Ground-state bootstrap of an anharmonic well in a magnetic field

A spinless particle of unit mass and charge moves in ℝ², with ħ = 1, in a uniform field B = 4 across the plane. H = ½(p − A)² + V, with A = ½B(−y, x) and
  V = 0.25(x² + y²) − 0.1(x² + y²)² + 0.5x²y² + 0.25(x² + y²)³.
Bound the ground energy E₀ on both sides.

Bounds, including those on V and trial energies, are rounded outwards (lower ones down, upper ones up). Widths, growth factors and percentages come from the printed numbers, and keep two significant digits.

Expanded,
  H = 0.5p_x² + 0.5p_y² − 2xp_y + 2yp_x + 0.25x⁶ + 0.75x⁴y² + 0.75x²y⁴ + 0.25y⁶ − 0.1x⁴ + 0.3x²y² − 0.1y⁴ + 2.25x² + 2.25y².
Means are averaged over the symmetries (x, y) → (−x, −y); y → −y with complex conjugation; (x, y) → (y, −x). The equations of motion are
  i[H, x] = p_x + 2y
  i[H, y] = p_y − 2x
  i[H, p_x] = 2p_y − 1.5x⁵ − 3x³y² − 1.5xy⁴ + 0.4x³ − 0.6xy² − 4.5x
  i[H, p_y] = −2p_x − 1.5x⁴y − 3x²y³ − 1.5y⁵ − 0.6x²y + 0.4y³ − 4.5y
and stationarity gives
  O = xp_x: ⟨p_x²⟩ + 2⟨xp_y⟩ + 2⟨yp_x⟩ − 1.5⟨x⁶⟩ − 3⟨x⁴y²⟩ − 1.5⟨x²y⁴⟩ + 0.4⟨x⁴⟩ − 0.6⟨x²y²⟩ − 4.5⟨x²⟩ = 0
  O = yp_y: ⟨p_y²⟩ − 2⟨xp_y⟩ − 2⟨yp_x⟩ − 1.5⟨x⁴y²⟩ − 3⟨x²y⁴⟩ − 1.5⟨y⁶⟩ − 0.6⟨x²y²⟩ + 0.4⟨y⁴⟩ − 4.5⟨y²⟩ = 0
No operator lowers the ground energy, so ⟨O†[H, O]⟩ ≥ 0:
  O = x − iy: −⟨xp_y⟩ + ⟨yp_x⟩ + 2⟨x²⟩ + 2⟨y²⟩ + 1 ≥ 0
  O = p_x + ip_y: −2⟨p_x²⟩ − 2⟨p_y²⟩ + 1.5⟨x⁵p_y⟩ − 1.5⟨x⁴yp_x⟩ + 3⟨x³y²p_y⟩ − 3⟨x²y³p_x⟩ + 1.5⟨xy⁴p_y⟩ − 1.5⟨y⁵p_x⟩ − 0.4⟨x³p_y⟩ − 0.6⟨x²yp_x⟩ + 0.6⟨xy²p_y⟩ + 0.4⟨y³p_x⟩ + 4.5⟨xp_y⟩ − 4.5⟨yp_x⟩ + 4.5⟨x⁴⟩ + 9⟨x²y²⟩ + 4.5⟨y⁴⟩ − 0.3⟨x²⟩ − 0.3⟨y²⟩ + 4.5 ≥ 0
  O = p_x − ip_y: 2⟨p_x²⟩ + 2⟨p_y²⟩ − 1.5⟨x⁵p_y⟩ + 1.5⟨x⁴yp_x⟩ − 3⟨x³y²p_y⟩ + 3⟨x²y³p_x⟩ − 1.5⟨xy⁴p_y⟩ + 1.5⟨y⁵p_x⟩ + 0.4⟨x³p_y⟩ + 0.6⟨x²yp_x⟩ − 0.6⟨xy²p_y⟩ − 0.4⟨y³p_x⟩ − 4.5⟨xp_y⟩ + 4.5⟨yp_x⟩ + 4.5⟨x⁴⟩ + 9⟨x²y²⟩ + 4.5⟨y⁴⟩ − 0.3⟨x²⟩ − 0.3⟨y²⟩ + 4.5 ≥ 0
  O = p_x − ix: −⟨p_x²⟩ + 2⟨xp_y⟩ − 2⟨yp_x⟩ − 1.5⟨x⁶⟩ − 3⟨x⁴y²⟩ − 1.5⟨x²y⁴⟩ + 4.15⟨x⁴⟩ + 3.9⟨x²y²⟩ + 0.75⟨y⁴⟩ − 5.1⟨x²⟩ + 0.3⟨y²⟩ + 2.75 ≥ 0
  O = p_y − iy: −⟨p_y²⟩ + 2⟨xp_y⟩ − 2⟨yp_x⟩ − 1.5⟨x⁴y²⟩ − 3⟨x²y⁴⟩ − 1.5⟨y⁶⟩ + 0.75⟨x⁴⟩ + 3.9⟨x²y²⟩ + 4.15⟨y⁴⟩ + 0.3⟨x²⟩ − 5.1⟨y²⟩ + 2.75 ≥ 0
Products of x and p are Weyl-ordered.

The lowest Landau level and V ≥ −0.001, which a sum of squares proves, give E₀ ≥ 1.999. With mixed moments, H equals 2.19 + v†Gv, where the positive pivots of G's Gaussian elimination show that it is a sum of squares:
  v = (p_y, ip_x, iy³, ix²y, x³, iy, x), G = [0.5, −0.4298, −0.0805, −0.2327, 0, −1.067, −1; −0.4298, 0.5, 0, 0, 0.0504, 1, 1.123; −0.0805, 0, 0.25, 0.375, −0.02691, −0.05, 0.0214; −0.2327, 0, 0.375, 0.75, −0.0774, 0.15, 0.0616; 0, 0.0504, −0.02691, −0.0774, 0.25, 0.0322, −0.05; −1.067, 1, −0.05, 0.15, 0.0322, 2.4915, 2.301; −1, 1.123, 0.0214, 0.0616, −0.05, 2.301, 2.6339], pivots ≈ 0.50, 0.13, 0.20, 0.068, 0.23, 0.0011, 0.0026
So E₀ ≥ 2.19.

By themselves, squares O†O with O above weight 3 add nothing, since their leading terms can't cancel. They count in the rows that impose both ⟨O†O⟩ ≥ 0 and ⟨O†[H, O]⟩ ≥ 0. The weights are 1 for x and y and 3 for each momentum. The table has the least and greatest ⟨H⟩ that the constraints allow, for all O up to a weight, from exactly checked semidefinite duals. The width between them is relative to E₀ − min V ≈ 2.23.

constraints | free moments | lower | upper | width | seconds
squares only | 9 | 2.195 | none | — | 0.02
both, weight 3 | 11 | 2.195 | 2.39 | 0.087 | 0.06
both, weight 4 | 18 | 2.2212 | 2.253 | 0.014 | 0.1
both, weight 5 | 28 | 2.225553 | 2.22617 | 2.8×10⁻⁴ | 0.3
both, weight 6 | 37 | 2.2256322 | 2.2256387 | 2.9×10⁻⁶ | 0.8
both, weight 7 | 52 | 2.22563450 | 2.22563452 | 9.0×10⁻⁹ | 2

A trial state with 46 oscillator states a mode gives E₀ ≤ 2.22563451. With constraints left out at weight 5, each bound's distance from the opposite end of the best interval, [2.22563450, 2.22563451], grows by the factor in brackets:

restriction | lower | upper
momenta appear in no product | 2.212 (×170) | 2.37 (×270)
no O above weight 3 mixes variables | 2.2211 (×56) | 2.242 (×31)
⟨O†[H, O]⟩ ≥ 0 only to weight 4, stationarity kept | 2.225549 (×1.0) | 2.2321 (×12)
⟨O†O⟩ only to weight 4 | 2.2223 (×41) | 2.247 (×40)

With ⟨H⟩ at most the trial state's energy, the constraints bound other means, beside uncertified values.

mean of | certified at weight 5 | an optimum with squares only
L = xp_y − yp_x | [0.00023, 0.00068] | 0.0018
x² + y² | [0.41760, 0.41798] | 0.43
(x² + y²)² | [0.33429, 0.33499] | 0.37

The trial states (x + iy)ᵐ exp(−(x² + y²)/4v) have energies
  m = 0: 0.25/v + 4.5v − 0.3v² + 12v³ ≤ 2.234 at v = 0.21
  m = 1: 0.5/v − 2 + 9v − 0.9v² + 48v³ ≤ 2.639 at v = 0.19
At B = 0, weight 5 and a trial state put the ground energy in [1.2251, 1.2264], so the diamagnetic shift is in [0.99923, 1.00054]. Keeping the zero-field state adds B²⟨x² + y²⟩/8 ≈ 1.219, which is 22% above the shift's upper bound. In other fields, at weight 5:

B | E₀ | ⟨xp_y − yp_x⟩
2 | [1.5134, 1.5153] | [−0.0001, 0.0018]
6 | [3.12148, 3.12164] | [0.0003, 0.0010]
8 | [4.079141, 4.079178] | [0.0004, 0.0007]